Order of two Bloch levels at Γ in a body-centred orthorhombic lattice with space group Ibca

A particle in the infinite continuum has H = −∇² + V, with

V = 0.5 C₁ + 0.8 C₂ − 0.8 C₃
C₁ = cos 2y
C₂ = sin x sin 2y cos z
C₃ = sin 2x cos y sin z

The coordinates are the phases bᵢ·r of the conventional cell's reciprocal basis, so ∇² = ∂x² + 0.75∂y² + 1.25∂z², with energies in units of ħ²b₁²/2m. Reciprocal vectors G = (h, j, l) have integer entries with h + j + l even, and |G|² = h² + 0.75j² + 1.25l².

At Bloch vector k = (0, 0, 0), sector A is even under (x, y, z) → (x + π, −y, z), and odd under (−x, y, z + π) and (x, −y, −z + π). Sector B is odd under (−x, y, z + π), (x, y + π, −z) and (x + π, −y, z). Bound their lowest levels, E_A and E_B, and Δ = E_B − E_A.

Bounds are rounded outwards (lower ones down, upper ones up). Percentages, and bounds on Δ for this V, come from the printed numbers.

Term by term V ≥ −(0.5×1 + 0.8×1 + 0.8×1) = −2.1, and subdividing the cell proves V ≥ v = −0.951.

Sector A has symmetrized waves of kinetic energy 1.75, 2, 5.25, …, of which twelve are needed.

function | kinetic energy t | mean square
f₁ = sin x sin y | 1.75 | 1/4
f₂ = cos y cos z | 2 | 1/4
f₃ = cos x sin 2y sin z | 5.25 | 1/8
f₄ = cos 2x cos y cos z | 6 | 1/8
f₅ = sin x sin y cos 2z | 6.75 | 1/8
f₆ = sin x sin 3y | 7.75 | 1/4
f₇ = cos 3y cos z | 8 | 1/4
f₈ = sin 2x sin 2z | 9 | 1/4
f₉ = cos 2x cos 3y cos z | 12 | 1/8
f₁₀ = sin 2x cos 2y sin 2z | 12 | 1/8
f₁₁ = sin x sin 3y cos 2z | 12.75 | 1/8
f₁₂ = cos 3x sin 2y sin z | 13.25 | 1/8

C₁f₁ = −(1/2) f₁ + (1/2) f₆
C₂f₁ = (1/4) f₂ − (1/4) f₄ − (1/4) f₇ + (1/4) f₉
C₃f₁ = (1/4) f₃ − (1/4) f₁₂
Vf₁ = −0.25 f₁ + 0.2 f₂ − 0.2 f₃ − 0.2 f₄ + 0.25 f₆ − 0.2 f₇ + 0.2 f₉ + 0.2 f₁₂
C₁f₂ = (1/2) f₂ + (1/2) f₇
C₂f₂ = (1/4) f₁ + (1/4) f₅ + (1/4) f₆ + (1/4) f₁₁
C₃f₂ = (1/4) f₈ + (1/4) f₁₀
Vf₂ = 0.2 f₁ + 0.25 f₂ + 0.2 f₅ + 0.2 f₆ + 0.25 f₇ − 0.2 f₈ − 0.2 f₁₀ + 0.2 f₁₁

So f₁ has energy θ = 1.75 − 0.25 = 1.5, and squared couplings (after normalization) w₂ = 0.2² = 0.04, w₃ = 0.2²/2 = 0.02, w₄ = 0.2²/2 = 0.02, w₆ = 0.25² = 0.0625, w₇ = 0.2² = 0.04, w₉ = 0.2²/2 = 0.02 and w₁₂ = 0.2²/2 = 0.02. Orthogonal to f₁ and f₂, H ≥ t + v ≥ 5.25 − 0.951 = 4.299. So E = 1.415 is a lower bound if the Schur complement of H − E on f₁ and f₂ is nonnegative. Each other function lowers that by at most the product of its couplings over t + v − E, which leaves 1/4 × [[a, b], [b, c]], with
a = 0.085 − 0.02/2.884 − 0.02/3.634 − 0.0625/5.384 − 0.04/5.634 − 0.02/9.634 − 0.02/10.884 ≥ 0.0499
c = 0.835 − 0.02/4.384 − 0.04/5.384 − 0.0625/5.634 − 0.04/6.634 − 0.02/9.634 − 0.02/10.384 ≥ 0.8018
|b| = |0.2 − 0.05/5.384 + 0.05/5.634| ≤ 0.1996
As a > 0 and ac ≥ b², E_A ≥ 1.415. From above, f₁ + u f₂ has energy (1.5 + 0.4 u + 2.25 u²)/(1 + u²), and u = −0.25 gives E_A ≤ 1.450.

Sector B starts at t = 1.75, 2, 2.25, …, of which 13 are needed.

function | t | mean square
g₁ = sin x cos y | 1.75 | 1/4
g₂ = sin y cos z | 2 | 1/4
g₃ = cos x sin z | 2.25 | 1/4
g₄ = cos x cos 2y sin z | 5.25 | 1/8
g₅ = cos 2x sin y cos z | 6 | 1/8
g₆ = sin x cos y cos 2z | 6.75 | 1/8
g₇ = sin x cos 3y | 7.75 | 1/4
g₈ = sin 3y cos z | 8 | 1/4
g₉ = cos 3x sin z | 10.25 | 1/4
g₁₀ = cos 2x sin 3y cos z | 12 | 1/8
g₁₁ = sin 2x sin 2y sin 2z | 12 | 1/8
g₁₂ = sin x cos 3y cos 2z | 12.75 | 1/8
g₁₃ = cos 3x cos 2y sin z | 13.25 | 1/8

C₁g₁ = (1/2) g₁ + (1/2) g₇
C₂g₁ = (1/4) g₂ − (1/4) g₅ + (1/4) g₈ − (1/4) g₁₀
C₃g₁ = (1/4) g₃ + (1/4) g₄ − (1/4) g₉ − (1/4) g₁₃
Vg₁ = 0.25 g₁ + 0.2 g₂ − 0.2 g₃ − 0.2 g₄ − 0.2 g₅ + 0.25 g₇ + 0.2 g₈ + 0.2 g₉ − 0.2 g₁₀ + 0.2 g₁₃
C₁g₂ = −(1/2) g₂ + (1/2) g₈
C₂g₂ = (1/4) g₁ + (1/4) g₆ − (1/4) g₇ − (1/4) g₁₂
C₃g₂ = (1/4) g₁₁
Vg₂ = 0.2 g₁ − 0.25 g₂ + 0.2 g₆ − 0.2 g₇ + 0.25 g₈ − 0.2 g₁₁ − 0.2 g₁₂

Here θ = 1.75 + 0.25 = 2, and w₂ = 0.2² = 0.04, w₃ = 0.2² = 0.04, w₄ = 0.2²/2 = 0.02, w₅ = 0.2²/2 = 0.02, w₇ = 0.25² = 0.0625, w₈ = 0.2² = 0.04, w₉ = 0.2² = 0.04, w₁₀ = 0.2²/2 = 0.02 and w₁₃ = 0.2²/2 = 0.02. Keeping g₁ and g₂, with E = 1.236 below 2.25 − 0.951:
a = 0.764 − 0.04/0.063 − 0.02/3.063 − 0.02/3.813 − 0.0625/5.563 − 0.04/5.813 − 0.04/8.063 − 0.02/9.813 − 0.02/11.063 ≥ 0.0903
c = 0.514 − 0.02/4.563 − 0.04/5.563 − 0.0625/5.813 − 0.02/9.813 − 0.02/10.563 ≥ 0.4877
|b| = |0.2 + 0.05/5.563 − 0.05/5.813| ≤ 0.2004
As a > 0 and ac ≥ b², E_B ≥ 1.236. From above, g₁ + u g₂ has energy (2 + 0.4 u + 1.75 u²)/(1 + u²), and u = −1.8 gives E_B ≤ 1.640.

So far −0.214 ≤ Δ ≤ 0.225, which leaves the order open. Now let P project on a sector's n functions of least kinetic energy, listed above or not. Ritz's upper bound ignores the rest. Schur's lower bound keeps the couplings to them, but lowers V to −0.951 among them. Aronszajn's lowers W = V + 0.951 ≥ 0 to WP(PWP)⁻¹PW, and also bounds the second level, which Temple's inequality needs.

sector | n | Ritz (upper) | Schur | Aronszajn | Temple | (upper − best lower)/splitting | time
A | 1 | 1.50 | 0.96 | 1.02 | −3.22 | 273% | 6 ms
A | 3 | 1.446 | 1.417 | 1.418 | 1.245 | 16% | 5 ms
A | 7 | 1.4256 | 1.4211 | 1.4212 | 1.3736 | 2.5% | 6 ms
A | 16 | 1.421581 | 1.421548 | 1.421549 | 1.420859 | 0.018% | 6 ms
A | 36 | 1.42155105 | 1.42155027 | 1.42155028 | 1.42152538 | 0.00044% | 10 ms
B | 1 | 2.00 | 1.00 | 1.04 | no bound | 545% | 4 ms
B | 3 | 1.623 | 1.593 | 1.594 | 1.123 | 16% | 6 ms
B | 7 | 1.6046 | 1.5966 | 1.5967 | 1.4218 | 4.5% | 5 ms
B | 16 | 1.597626 | 1.597534 | 1.597535 | 1.594152 | 0.052% | 7 ms
B | 36 | 1.5975432 | 1.5975409 | 1.5975410 | 1.5974012 | 0.0013% | 7 ms

Hence 0.17598995 ≤ Δ ≤ 0.17599292, and A is lower. Among all the levels at this k (uncertified), E_A is band 2 and E_B is band 4.

First-order perturbation theory gives Δ = 0.5. Second order gives 1.5 − 0.04/0.25 − 0.02/3.5 − 0.02/4.25 − 0.0625/6 − 0.04/6.25 − 0.02/10.25 − 0.02/11.5 ≈ 1.309 for A, which is provably too low, by about 64% of |Δ|. For B it gives 2 − 0.04/0.25 − 0.04/0.5 − 0.02/3.5 − 0.02/4.25 − 0.0625/6 − 0.04/6.25 − 0.04/8.5 − 0.02/10.25 − 0.02/11.5 ≈ 1.724, which is provably too high, by about 72% of |Δ|.

By Hellmann–Feynman, ⟨C⟩ is a level's slope in that term's amplitude. The means in the converged states are uncertified, and the last column is proved.

term | mean in f₁ | in state A | in g₁ | in state B | Δ without the term
C₁ | −1/2 | −0.48 | 1/2 | −0.24 | [−0.0489, −0.0488]
C₂ | 0 | −0.15 | 0 | −0.25 | [0.254, 0.255]
C₃ | 0 | 0.02 | 0 | 0.05 | [0.188, 0.189]

Removing C₁ reverses the order.